Relaxation rate of a facilitated spin chain

In equilibrium the sites of an infinite chain independently hold 0 or 1, with probabilities 1/3 and 2/3. Site i is redrawn at rate 1 if at least one of the sets {i − 2, i − 1}, {i − 1, i + 1} and {i + 1, i + 2} holds only 1's, and is frozen otherwise. Bound the generator's gap Δ.

All bounds are rounded outwards (lower ones down, upper ones up). The percentage width comes from the printed bounds.

Minus the generator is H = Σhᵢ, where hᵢ = g(1 − average over site i), and the rate g depends on the context, which is written with a dot for that site. A site with 11 on its right is always mobile, so that string can spread to free any site, and only constants are invariant.

On 2 free sites (in parentheses) between fixed ones, the nonzero blocks of H are
00(00,01,10,11)11 (and 5 more with this spectrum): [[2,−2,0,0], [−1,3,0,−2], [0,0,2,−2], [0,−1,−1,2]]/3, characteristic polynomial x(x − 1)(3x² − 6x + 2), eigenvalues 0, (3 − √3)/3, 1, (3 + √3)/3
00(01,10,11)10 (and 4 more with this spectrum): [[2,0,−2], [0,2,−2], [−1,−1,2]]/3, eigenvalues 0, 2/3, 4/3
11(00,01,10,11)11: [[4,−2,−2,0], [−1,3,0,−2], [−1,0,3,−2], [0,−1,−1,2]]/3, eigenvalues 0, 1 (×2), 2

On 3 free sites, the slowest blocks of H are
00(000,001,010,011,100,101,110,111)11 (and 3 more with this spectrum): [[2,−2,0,0,0,0,0,0], [−1,3,0,−2,0,0,0,0], [0,0,2,−2,0,0,0,0], [0,−1,−1,4,0,0,0,−2], [0,0,0,0,2,−2,0,0], [0,0,0,0,−1,3,0,−2], [0,0,0,0,0,0,2,−2], [0,0,0,−1,0,−1,−1,3]]/3, characteristic polynomial x(x − 1)(3x² − 6x + 2)(27x⁴ − 108x³ + 135x² − 60x + 8), eigenvalues 0, 0.238, (3 − √3)/3, 0.508, 1, …
01(000,001,010,011,100,101,110,111)11 (and 1 more with this spectrum): [[2,−2,0,0,0,0,0,0], [−1,3,0,−2,0,0,0,0], [0,0,4,−2,0,0,−2,0], [0,−1,−1,4,0,0,0,−2], [0,0,0,0,4,−2,−2,0], [0,0,0,0,−1,3,0,−2], [0,0,−1,0,−1,0,4,−2], [0,0,0,−1,0,−1,−1,3]]/3, characteristic polynomial x(x − 1)(81x⁶ − 648x⁵ + 2043x⁴ − 3216x³ + 2622x² − 1020x + 140), eigenvalues 0, 0.286, 0.742, 1, 1.23, …

Upper bounds. A test function Σₓe^(ikx)uₓ gives Δ ≤ f/S, its Dirichlet form over its variance, per site. Below, [w] is 1 where the string w occurs and 0 elsewhere. For u = [000000] at k = 0, f sums probability × rate × |change|² over one direction of each move that contributes: 00000(1→0)11 8/6561 × 1/3 × 1; 11(1→0)00000 8/6561 × 1/3 × 1. S is the Fourier sum of the covariances at all distances, and both come from unrounded values. The best few distinct bounds from each length of string, with k the best multiple of π/2 or π/3 for each u:
u | mean | covariance at distance 0, 1, … | k | S | f | Δ ≤
[0] | 1/3 | 2/9 | 0 | 2/9 | 40/243 | 20/27
[00] | 1/9 | 8/81, 2/81 | 0 | 4/27 | 16/243 | 4/9
[01] | 2/9 | 14/81, −4/81 | π | 22/81 | 56/243 | 28/33
[000] | 1/27 | 26/729, 8/729, 2/729 | 0 | 46/729 | 16/729 | 8/23
[101] | 4/27 | 92/729, −16/729, 8/729 | π | 140/729 | 104/729 | 26/35
[0000] | 1/81 | 80/6561, 26/6561, 8/6561, 2/6561 | 0 | 152/6561 | 16/2187 | 6/19
[00000] | 1/243 | 242/59049, 80/59049, 26/59049, 8/59049, … | 0 | 158/19683 | 16/6561 | 24/79
[000000] | 1/729 | 0.00137, 0.000455, 80/531441, 26/531441, … | 0 | 1444/531441 | 16/19683 | 108/361
Optimizing u on 2, 3, 7, 9 sites (2, 4, 64, 256 parameters, 0.5 s) gives Δ ≤ 4/9, 0.322, 0.173, 0.152 at k = 0.

Lower bounds. Let εₘ be the least nonzero level of m consecutive terms with the worst fixed boundary. Terms more than 2 apart commute, so their products are ≥ 0, and ‖h‖ ≤ 1. Squaring the block and adding its translates, as Knabe did, then gives Δ ≥ (mεₘ − 2²)/(m − 2), which no length below makes positive. More flexibly, a semidefinite program makes Σᵢⱼhᵢhⱼ/(m − |i − j|) − γΣhᵢ/m + Y⊗1 − 1⊗Y ≥ 0 on the block, where Y acts on the excited states of m − 1 terms, within each class of strings that they connect. Over all translates Y cancels and only distant products are missing, so H² ≥ γH and Δ ≥ γ.
m | largest matrix | εₘ ≥ | that boundary | unknowns in Y | γ | seconds
3 | 8 | 0.2378 | 00…11 | 57 | fails (≈ −0.23) | 0.04
4 | 16 | 0.1660 | 00…11 | 301 | fails (≈ −0.0066) | 0.1
5 | 32 | 0.1283 | 00…11 | 1437 | 0.0375 | 2
6 | 64 | 0.1080 | 00…11 | 6431 | 0.0473 | 43
7 | 128 | 0.0956 | 00…11 | – | not run | 0.2
8 | 256 | 0.0871 | 00…11 | – | not run | 0.5

What mattered at m = 5. Each version of that inequality is limited by a worst block state (uncertified), whose products at distance 0, 1, … add up to about the best γ, in units of its energy. With Y = 0 it has 14, 23, 26, 23, 14% of its energy on successive terms (averaged over degenerate states), whereas Y forces equal shares.
version | % of its energy in the leading contexts | products by distance | γ
Y = 0 | 00·11: 31.0, 11·00: 31.0, 01·11: 8.6, 11·10: 8.6, the rest: 20.8 | 1.000, −0.574, −0.695, 0.073, 0.003 | none
no products beyond distance 2 | 00·11: 23, 11·00: 23, 10·11: 12, 11·01: 12, the rest: 30 | 1.000, −0.583, −0.506 | none
full | 00·11: 25, 11·00: 25, 10·11: 13, 11·01: 13, the rest: 24 | 1.0000, −0.5565, −0.4468, 0.0396, 0.0013 | 0.0375

So 0.0473 ≤ Δ ≤ 0.152, a width of 69% of the upper bound.